Ground state of a quantum tree with seven Dirichlet ends

The wires are AB, AD, BC, CE, CF, DG, FH, GI, IJ, IK, IL, JM, KN, AO, BO, DO, FO, GO, JO, KO of length 1. On each, the Hamiltonian is −d²/dx². At an end marked O, ψ = 0. At the vertices A to N, ψ is continuous and its outgoing slopes add up to zero. Bound the lowest level λ₁.

Bounds are rounded outwards (lower ones down, upper ones up), and the tabulated energies are rounded up. Gaps come from the printed bounds.

The total length is 20, and cutting CE, FH, IL, JM or KN would isolate a part from O, so rearrangement onto an interval with one free end gives λ₁ ≥ π²/1600 ≥ 0.00616.

The torsion function w solves −w″ = 1. Its vertex values, named after the vertices, obey Σ(own − neighbour's)/ℓ = Σℓ/2, summed over a vertex's wires, of lengths ℓ:

6A − 2B − 2D = 3
−2A + 6B − 2C = 3
−2B + 6C − 2E − 2F = 3
−2A + 6D − 2G = 3
−2C + 2E = 1
−2C + 6F − 2H = 3
−2D + 6G − 2I = 3
−2F + 2H = 1
−G + 4I − J − K − L = 2
−2I + 6J − 2M = 3
−2I + 6K − 2N = 3
−2I + 2L = 1
−2J + 2M = 1
−2K + 2N = 1

So (A, B, C, D, E, F, G, H, I, J, K, L, M, N) = (756, 921, 1410, 750, 1609, 1103, 897, 1302, 1344, 1070, 1070, 1543, 1269, 1269)/398.

wire | ℓ | w, with x from the first end | maximum | ∫w | ∫w²
AB | 1 | 378/199 + 182x/199 − x²/2 | 2.318 at x = 182/199 | 2.190 | 4.81
AD | 1 | 378/199 + 193x/398 − x²/2 | 2.017 at x = 193/398 | 1.975 | 3.90
BC | 1 | 921/398 + 344x/199 − x²/2 | 3.543 at C | 3.012 | 9.20
CE | 1 | 705/199 + x − x²/2 | 4.043 at E | 3.876 | 15.05
CF | 1 | 705/199 − 54x/199 − x²/2 | 3.543 at C | 3.240 | 10.55
DG | 1 | 375/199 + 173x/199 − x²/2 | 2.262 at x = 173/199 | 2.152 | 4.65
FH | 1 | 1103/398 + x − x²/2 | 3.271 at H | 3.105 | 9.66
GI | 1 | 897/398 + 323x/199 − x²/2 | 3.377 at I | 2.899 | 8.51
IJ | 1 | 672/199 − 75x/398 − x²/2 | 3.377 at I | 3.116 | 9.75
IK | 1 | 672/199 − 75x/398 − x²/2 | 3.377 at I | 3.116 | 9.75
IL | 1 | 672/199 + x − x²/2 | 3.877 at L | 3.710 | 13.79
JM | 1 | 535/199 + x − x²/2 | 3.188 at M | 3.022 | 9.15
KN | 1 | 535/199 + x − x²/2 | 3.188 at N | 3.022 | 9.15
AO | 1 | 378/199 − 557x/398 − x²/2 | 1.899 at A | 1.033 | 1.37
BO | 1 | 921/398 − 361x/199 − x²/2 | 2.314 at B | 1.240 | 1.99
DO | 1 | 375/199 − 551x/398 − x²/2 | 1.884 at D | 1.026 | 1.35
FO | 1 | 1103/398 − 452x/199 − x²/2 | 2.771 at F | 1.469 | 2.80
GO | 1 | 897/398 − 349x/199 − x²/2 | 2.254 at G | 1.210 | 1.89
JO | 1 | 535/199 − 871x/398 − x²/2 | 2.688 at J | 1.428 | 2.64
KO | 1 | 535/199 − 871x/398 − x²/2 | 2.688 at K | 1.428 | 2.64

For a positive function, the least value of −w″/w is a lower bound (Barta), so λ₁ ≥ 1/max w ≥ 0.2473. As a trial state, w gives λ₁ ≤ ∫w/∫w² ≈ 47.27/132.6, at most 0.3565.

Grounding one more vertex (ψ = 0 there) gives a lowest level of at most λ₂. The new torsion function peaks at 97/26 for A, 3.809 for B, 3.837 for C, 23/6 for D, 3.855 for E, 3.858 for F, 3.947 for G, 3.867 for H, 3.988 for I, 4.022 for J, 4.022 for K, 4.019 for L, 4.033 for M and 4.033 for N. With A grounded it has B = 3/2, C = 3, D = 15/13, E = 7/2, F = 5/2, G = 51/26, H = 3, I = 42/13, J = 34/13, K = 34/13, L = 97/26, M = 81/26, N = 81/26 and peaks at L, so Barta gives λ₂ ≥ 0.268.

With more digits, the energy of w is 47.2684/132.598 ≈ 0.35648, and its variance is 20/132.598 − 0.35648² ≈ 0.0238. Temple's inequality needs λ₂ above that energy, so 0.268 is of no use with w. Each further step solves −v″ = w and replaces w by v. The table gives its energy and variance, and Temple's bound both with λ₂ ≥ 0.268 and with λ₂ ≥ 0.367, which an exact count of levels proves.

step | upper | variance | lower, with 0.268 | with 0.367 | smaller gap/upper | time so far
1 | 0.3565 | 0.0238 | no bound | no bound | – | <1 ms
2 | 0.34704 | 0.000699 | no bound | 0.3120 | 10% | 3 ms
3 | 0.3461 | 9.2×10⁻⁵ | no bound | 0.3416 | 1.3% | 6 ms
4 | 0.3459 | 3.1×10⁻⁵ | no bound | 0.3444 | 0.43% | 10 ms

With the bound on λ₂ at 1.06 times the last energy, this converges slowly. On a wire of length ℓ, a solution of energy k² is fixed by its end values, which allows an exact count. The number of levels below k² is Σ⌊kℓ/π⌋ plus the number of negative Gaussian pivots of the vertex matrix with diagonal Σ cot kℓ and off-diagonals −1/sin kℓ.

Here every kℓ is below π, so only the pivots count.

k | pivots, A to N | count
0.5871 | 4.51, 3.79, 3.65, 3.62, 0.602, 2.26, 3.58, 0.051, 4.96, 3.85, 3.74, 0.574, 0.391, 0.0029 | 0
0.5872 | 4.51, 3.79, 3.65, 3.61, 0.601, 2.26, 3.57, 0.050, 4.95, 3.85, 3.74, 0.573, 0.390, −0.0017 | 1

The count alone gives 0.34468 ≤ λ₁ ≤ 0.34481.